Two equal rooms joined by two doors

The hard box 0 < x < 6, 0 < y < 7 has a thin hard wall at x = 3, open for 0 < y < 2 and 3 < y < 6. Bound the lowest levels of the continuum −∇².

Bounds, including those on the lowest level's shift, are rounded outwards (lower ones down, upper ones up). Gaps and the shift come from the printed numbers.

Without the wall, the first levels are 85π²/1764 = 0.4756 and 193π²/1764 = 1.080. With the doors shut, the first is 58π²/441 = 1.298. At energy E, the mode sin qy with q = mπ/7 has κ = √(q² − E), and with unit value at the wall and zero at both ends, its slope drops there by D = 2κ coth 3κ.

Weinstein's method lowers the levels by relaxing ψ = 0 on the wall to the single condition ∫gψ dy = 0. Take g = 6 on (2, 2.25), 4 on (2.25, 2.75), 12 on (2.75, 3), 9 on (6, 6.25) and 1 on (6.25, 7), so that G = ∫g sin qy dy = [6 cos(2q) − 2 cos(9q/4) + 8 cos(11q/4) − 12 cos(3q) + 9 cos(6q) − 8 cos(25q/4) − cos(7q)]/q. At E = 0.754:

m | κ | D | G | G²/D ≤
1 | 0.74336i | −1.1521 | 6.8877 | −41.17
2 | 0.22734 | 0.7670 | 2.725 | 9.69
3 | 1.029 | 2.067 | 0.403 | 0.08
4 | 1.5712 | 3.1429 | −8.1570 | 21.18
5 | 2.069 | 4.138 | 0.382 | 0.04
6 | 2.549 | 5.098 | 0.852 | 0.15
7 | 3.019 | 6.038 | 4.861 | 3.92
8 | 3.484 | 6.968 | −0.627 | 0.06
9 | 3.945 | 7.890 | −2.649 | 0.89
10 | 4.403 | 8.806 | 0.283 | 0.01

The later terms add at most 5.12, for a total of at most −0.03. A negative total means that the constraint removes the one level below E, so λ₁ ≥ 0.754. From above, let ψ solve −∇²ψ = Eψ in each room. Across the doors it is piecewise linear, with 0 at the ends and 1 at 1, 1 at 1.5, 4 at 3.5, 6 at 4.5 and 4 at 5.5. Its transform is F = [sin(q) + 2 sin(3q/2) − 2 sin(2q) − 8 sin(3q) + 6 sin(7q/2) + 4 sin(9q/2) + 6 sin(11q/2) − 8 sin(6q)]/q². At E = 0.793:

m | κ | D | F | F²D ≤
1 | 0.7691i | −1.395 | 10.880 | −165.1
2 | 0.1126 | 0.6918 | −6.717 | 31.3
3 | 1.010 | 2.029 | −0.618 | 0.8
4 | 1.5588 | 3.118 | 5.604 | 98.0
5 | 2.060 | 4.120 | −1.046 | 4.6
6 | 2.5413 | 5.083 | −0.129 | 0.1
7 | 3.0127 | 6.025 | −1.013 | 6.2
8 | 3.478 | 6.956 | 0.289 | 0.6
9 | 3.940 | 7.880 | 0.534 | 2.3
10 | 4.399 | 8.798 | −0.682 | 4.1

The later terms add at most 16.7, for a total of at most −0.4. This has the sign of ∫|∇ψ|² − Eψ², so λ₁ ≤ 0.793. With several functions of each kind the sums become matrices, whose negative eigenvalues count the levels. The first row below starts afresh, with a constant g on each piece of wall and a single hat function in each door, and later rows subdivide these, most finely near the wall's tips. Levels that the first row already fixes to within 0.05% are left out.

functions g, ψ | λ₁ | λ₃ | λ₅ | λ₁'s gap/shift | time
2, 2 | 0.727 to 0.853 | 1.38 to 1.56 | 2.25 to 2.68 | 24% | 90 ms
7, 8 | 0.755 to 0.781 | 1.430 to 1.463 | 2.375 to 2.433 | 4.9% | 0.1 s
14, 17 | 0.7638 to 0.7701 | 1.440 to 1.449 | 2.390 to 2.404 | 1.2% | 0.3 s
31, 36 | 0.76638 to 0.76690 | 1.443 to 1.445 | 2.394 to 2.396 | 0.098% | 0.3 s

The shift of λ₁ from the shut room is 0.5311 to 0.5317, and the table divides by the first. This shift is also the splitting from the lowest odd state, since that ignores the doors.